The hyperfine ground state of a metal ion with 7 nuclei

A spin 1, S₁, has H = Σ A S₁·I (model values, MHz) with 1 × ⁵¹V (I = 7/2, A = 20), 2 × ¹⁹F (I = 1/2, A = 4) and 4 × ³¹P (I = 1/2, A = −8). Bound the lowest energy E₀.

Bounds are rounded outwards (lower ones down, upper ones up), term by term in the sums for δ. Errors come from the printed bounds.

E₀ is at least the sum of the minima of H's parts, and for spins a ≤ b a dot product lies between −a(b+1) and ab. Nucleus by nucleus, E₀ ≥ −20×1×(7/2 + 1) − 2×4×(1/2)×(1 + 1) − 4×8×1×(1/2) = −114.

Call the groups' total spins S₂ to S₄. A star of bonds has no sign problem, so by Perron–Frobenius the ground state has each at its largest size, K = 7/2 for S₂, 2×1/2 = 1 for S₃ and 4×1/2 = 2 for S₄. Lieb–Mattis gives its total spin, S = |7/2 + 1 − 2 − 1| = 3/2. The collinear state gives E₀ ≤ −1×(20×7/2 + 4×1 + 8×2) = −90, and group by group E₀ ≥ −20×1×(7/2 + 1) − 4×1×(1 + 1) − 8×1×2 = −114.

Slice the couplings into nested layers, each with one coupling to a sum of spins S(…):
  16 S₁·S₂ ≥ −16×1×(7/2 + 1) = −72
  4 S₁·S(2,3) ≥ −4×1×(9/2 + 1) = −22
  −8 S₁·S₄ ≥ −8×1×2 = −16
So E₀ ≥ −110.

The negative couplings give at least −16, and the positive ones can be treated better. Split S₁ into 2 spins 1/2, and minimize each alone. For spin 1/2 and A > 0 the ground state has every group up and the central spin down, mixed with single flip-flops. Its energy is −ΣAK/2 − δ, where the secular equation reads δ = Σ A²K/(2ΣAK + 2δ − A). Here 2ΣAK = 148 and A²K = 20²×7/2 = 1400, 4²×1 = 16. The right side falls with δ, so upper and lower bounds alternate, starting from half the largest A:
  δ ≤ 10 gives δ ≥ 1400/148 + 16/164 ≥ 9.459 + 0.097 = 9.556
  δ ≥ 9.556 gives δ ≤ 1400/147.112 + 16/163.112 ≤ 9.517 + 0.099 = 9.616
So E₀ ≥ −16 − 2×(148/4 + 9.616) = −109.232.

From above, couple spins of sizes a and b to c (a ⊗ b → c), step by step. In a coupled state Sᵢ acts as gᵢS(X) (projection theorem), with g = 1 at first. Joining X to Y adds the energy G times the product S(X)·S(Y), where G = Σ A gᵢgⱼ over the bonds between them:
  S₁ with S₂, 1 ⊗ 7/2 → 5/2: product (8.75 − 2 − 15.75)/2 = −4.5, G = 20, energy −90; g scales by (2 − 4.5)/8.75 = −2/7 and 9/7.
  S(1,2) with S₃, 5/2 ⊗ 1 → 7/2: product (15.75 − 8.75 − 2)/2 = 2.5, G = 4×(−2/7) = −8/7, energy −20/7; g scales by (8.75 + 2.5)/15.75 = 5/7 and 2/7.
  S(1,2,3) with S₄, 7/2 ⊗ 2 → 3/2: product (3.75 − 15.75 − 6)/2 = −9, G = −8×(−10/49) = 80/49, energy −720/49.
So E₀ ≤ −90 − 20/7 − 720/49 = −5270/49, with S = 3/2.

Diagonalizing 41 states certifies −108.77 ≤ E₀ ≤ −108.76 MHz. Measured from the upper end, and relative to the 18.76 that it gains below the collinear state, the errors are 28% for nuclei, 28% for groups, 6.6% for layers, 2.5% for δ and 6.4% for the coupled state. At total Sᶻ = 3/2, ⟨Sᶻ⟩ ≈ −0.545 for S₁, 2.317 for S₂, 0.880 for S₃ and −1.152 for S₄.